Spin conditions in density-matrix bounds: H₂PCl with P–Cl at 3.5 Å, (6e, 6o)

The model geometry is Cs, with these bond lengths in Å: P–Cl 2.08; each P–H 1.43. Angles: H1–P–H2 92°, H1–P–Cl 97°. From there P–Cl is set to 3.5 Å, the pieces moving rigidly. H is the Coulomb Hamiltonian of 6 electrons in the 6 natural orbitals of a CASSCF/cc-pVDZ solution, averaged equally over ³A′ and ¹A′, with 14 inner orbitals (11 a′, 3 a″) kept full. This finite model is defined by its integrals in double precision, and its lower bounds say nothing about the continuum.

Orbitals (Cs labels; main atomic weights):
1 (a′): σ(P–H); P 3p 50%, H 1s 44%
2 (a″): σ(P–H); H 1s 53%, P 3p 45%
3 (a′): σ(P–Cl); Cl 3p 56%, P 3p 44%
4 (a′): σ*(P–Cl); P 3p 56%, Cl 3p 44%
5 (a″): σ*(P–H); P 3p 51%, H 1s 46%
6 (a′): σ*(P–H); H 1s 51%, P 3p 32%

The determinant Φ with occupations |221100⟩ and unpaired spins up lies at −801.3306 hartree. E is H's lowest triplet eigenvalue, in millihartree (mEh) from there, and −E will be called the correlation energy. How much does each way of imposing the spin tighten the lower bound, and can the bounds order the triplet and the singlet of this H?

Energy bounds are rounded outwards (lower ones down, upper ones up). The gaps and percentages that follow come from the printed numbers, and are rounded up where marked ≤.

⟨H⟩ is linear in the one- and two-electron density matrices (the moments), so its minimum under conditions that every state obeys is a lower bound, here certified in interval arithmetic. The minimizing moments are called the optimum. With annihilators a, occupations n = a†a and their total N, ⟨B†B⟩ ≥ 0 for any linear combination B of monomials aa (D), a†a† (Q) or a†a (G). For aaa (T1) or a†aa (T2), the three-electron terms cancel in ⟨B†B + BB†⟩ ≥ 0. T2′ is ⟨B†B + CC†⟩ ≥ 0, where C is of type a†aa and B adds single annihilators to it.

Full CI (93 ³A′ functions) gives a state Ψ with the leading weights |221100⟩ 0.974, |111111⟩ 0.010, |201120⟩ 0.0053, |021102⟩ 0.0035, |201102⟩ 0.0027, |021120⟩ 0.0014 and occupations 1.978, 1.972, 1.000, 1.000, 0.025, 0.024. Ψ proves E ≤ −32.380 and is numerically exact, so a lower bound's gap to that is its own slack. The lowest singlet (¹A′, led by |222000⟩ 0.701, |220200⟩ 0.274) is at most −45.005, the lowest quintet (⁵A′, led by |211110⟩ 0.736, |121101⟩ 0.248) is at most 433.3 and the lowest septet (⁷A′, led by |111111⟩ 1.00) is at most 924.9.

With only ⟨X(N − 6)⟩ = 0, for X = 1 or a†a, every spin is admitted, so the singlet caps the bound at −45.005. ⟨X(S_z − 1)⟩ = 0 admits every S ≥ 1. ⟨S²⟩ = 2 on spin-averaged moments admits mixtures, such as 2/3 singlet and 1/3 quintet (2/3×0 + 1/3×6 = 2). Those trial states give 2/3×(−45.005) + 1/3×433.3 ≈ 114.4, which is above E, so this mixture does no harm. One can also fix ⟨S²⟩ together with any S_z of the triplet. In the top component, S_z = 1, which is Ψ's and has 4 ↑ and 2 ↓ electrons, ⟨S₋S₊⟩ = 2 − 1×2 = 0, so ⟨XS₊⟩ = 0 as well.

Lower bounds on E, with gaps over the correlation energy:
imposed | moments | DQG | DQG+T1 | DQG+T1+T2′ | seconds | ⟨S²⟩ at DQG
no spin | 204 | −48.17 (49%) | −45.54 (41%) | −45.02 (39%) | 0.2/0.3/1.4 | 0.01
S², averaged | 204 | −35.53 (9.7%) | −32.641 (0.81%) | −32.392 (0.037%) | 0.2/0.3/1.3 | 2.00
S_z = 1 alone | 500 | −33.305 (2.9%) | −32.396 (0.049%) | −32.382 (≤ 0.0062%) | 0.6/1.1/5.9 | 2.00
S², S_z = 0 | 500 | −35.48 (9.6%) | −32.619 (0.74%) | −32.389 (0.028%) | 0.6/1.0/5.3 | 2.00
S², S_z = 1, S₊ | 500 | −33.292 (2.8%) | −32.396 (0.049%) | −32.382 (≤ 0.0062%) | 0.6/1.1/6.0 | 2.00

The top component closes 71% of the averaged DQG gap.

Even in the top component, the DQG optimum violates T1, for example on orbitals 1, 2 [σ(P–H)] and 6 [σ*(P–H)]. Take B₁ = a₆↑a₂↓a₂↑ and B₂ = a₆↑a₁↓a₁↑ (braces are anticommutators).
rounded mean of | Ψ | DQG
{B₁†, B₁} = n₂↑n₂↓n₆↑ + (1−n₂↑)(1−n₂↓)(1−n₆↑) = 1 − n₂↑ − n₂↓ − n₆↑ + n₂↑n₂↓ + n₂↑n₆↑ + n₂↓n₆↑ | 0.0100 | 0.0113
{B₂†, B₂} = n₁↑n₁↓n₆↑ + (1−n₁↑)(1−n₁↓)(1−n₆↑) | 0.0041 | 0.0027
{B₁†, B₂} = [n₆↑ + (1−n₆↑)]a†₂↑a†₂↓a₁↓a₁↑ = a†₂↑a†₂↓a₁↓a₁↑ | 0.0058 | 0.0069
In the last column the cross term's size exceeds the Cauchy–Schwarz limit √(0.0113×0.0027) = 0.0055. For B = B₁ − 2B₂, ⟨B†B + BB†⟩ = 0.0113 + 4×0.0027 − 4×0.0069 = −0.0055, against 0.0032 in Ψ. Alone, this 2×2 block gives E ≥ −33.214, closing 8.6% of the gap.

There too, the DQG optimum violates T2, for example on orbitals 1, 2 [σ(P–H)] and 5, 6 [σ*(P–H)]. Take B₁ = a†₅↓a₆↑a₂↓ and B₂ = a†₆↓a₆↑a₁↓.
rounded mean of | Ψ | DQG
{B₁†, B₁} = n₂↓(1−n₅↓)n₆↑ + (1−n₂↓)n₅↓(1−n₆↑) = n₅↓ − n₂↓n₅↓ + n₂↓n₆↑ − n₅↓n₆↑ | 0.0102 | 0.0113
{B₂†, B₂} = n₁↓n₆↑(1−n₆↓) + (1−n₁↓)(1−n₆↑)n₆↓ | 0.0056 | 0.0033
{B₁†, B₂} = −[n₆↑ + (1−n₆↑)]a†₂↓a†₆↓a₅↓a₁↓ = −a†₂↓a†₆↓a₅↓a₁↓ | −0.0069 | −0.0072
In the last column the cross term's size exceeds the Cauchy–Schwarz limit √(0.0113×0.0033) = 0.0061. For B = B₁ + 2B₂, ⟨B†B + BB†⟩ = 0.0113 + 4×0.0033 − 4×0.0072 = −0.0043, against 0.0050 in Ψ. Alone, this 2×2 block gives E ≥ −33.263, closing 3.2% of the gap.

With averaged moments, the DQG optimum violates T1, for example on orbitals 1, 2 [σ(P–H)], 3 [σ(P–Cl)] and 5, 6 [σ*(P–H)]. Take B₁ = a₆↑a₃↓a₁↑ and B₂ = a₅↑a₃↓a₂↑.
rounded mean of | averaged Ψ | DQG
{B₁†, B₁} = n₁↑n₃↓n₆↑ + (1−n₁↑)(1−n₃↓)(1−n₆↑) = 1 − n₁↑ − n₃↓ − n₆↑ + n₁↑n₃↓ + n₁↑n₆↑ + n₃↓n₆↑ | 0.0052 | 0.0009
{B₂†, B₂} = n₂↑n₃↓n₅↑ + (1−n₂↑)(1−n₃↓)(1−n₅↑) | 0.0052 | −0.0004
{B₁†, B₂} = [n₃↓ + (1−n₃↓)]a†₁↑a†₆↑a₅↑a₂↑ = a†₁↑a†₆↑a₅↑a₂↑ | 0.0045 | 0.0039
The last column's −0.0004 for B₂ is already impossible, and the cross term makes it worse. For B = B₁ − B₂, ⟨B†B + BB†⟩ = 0.0009 − 0.0004 − 2×0.0039 = −0.0073, against 0.0014 in the averaged Ψ.

The singlet is bounded with averaged moments and ⟨S²⟩ = 0. With the top component's bounds and the two trial energies, that encloses its height above the triplet.
conditions | singlet ≥ | at least | at most
DQG | −48.08 | −48.08 − (−32.380) = −15.700 | −45.005 − (−33.292) = −11.713
DQG+T1 | −45.383 | −45.383 − (−32.380) = −13.003 | −45.005 − (−32.396) = −12.609
DQG+T1+T2′ | −45.017 | −45.017 − (−32.380) = −12.637 | −45.005 − (−32.382) = −12.623
DQG proves that the singlet is the lower of the two in these orbitals, and the last rung pins the splitting to a width of 0.014, or 0.11% of the trial energies' difference.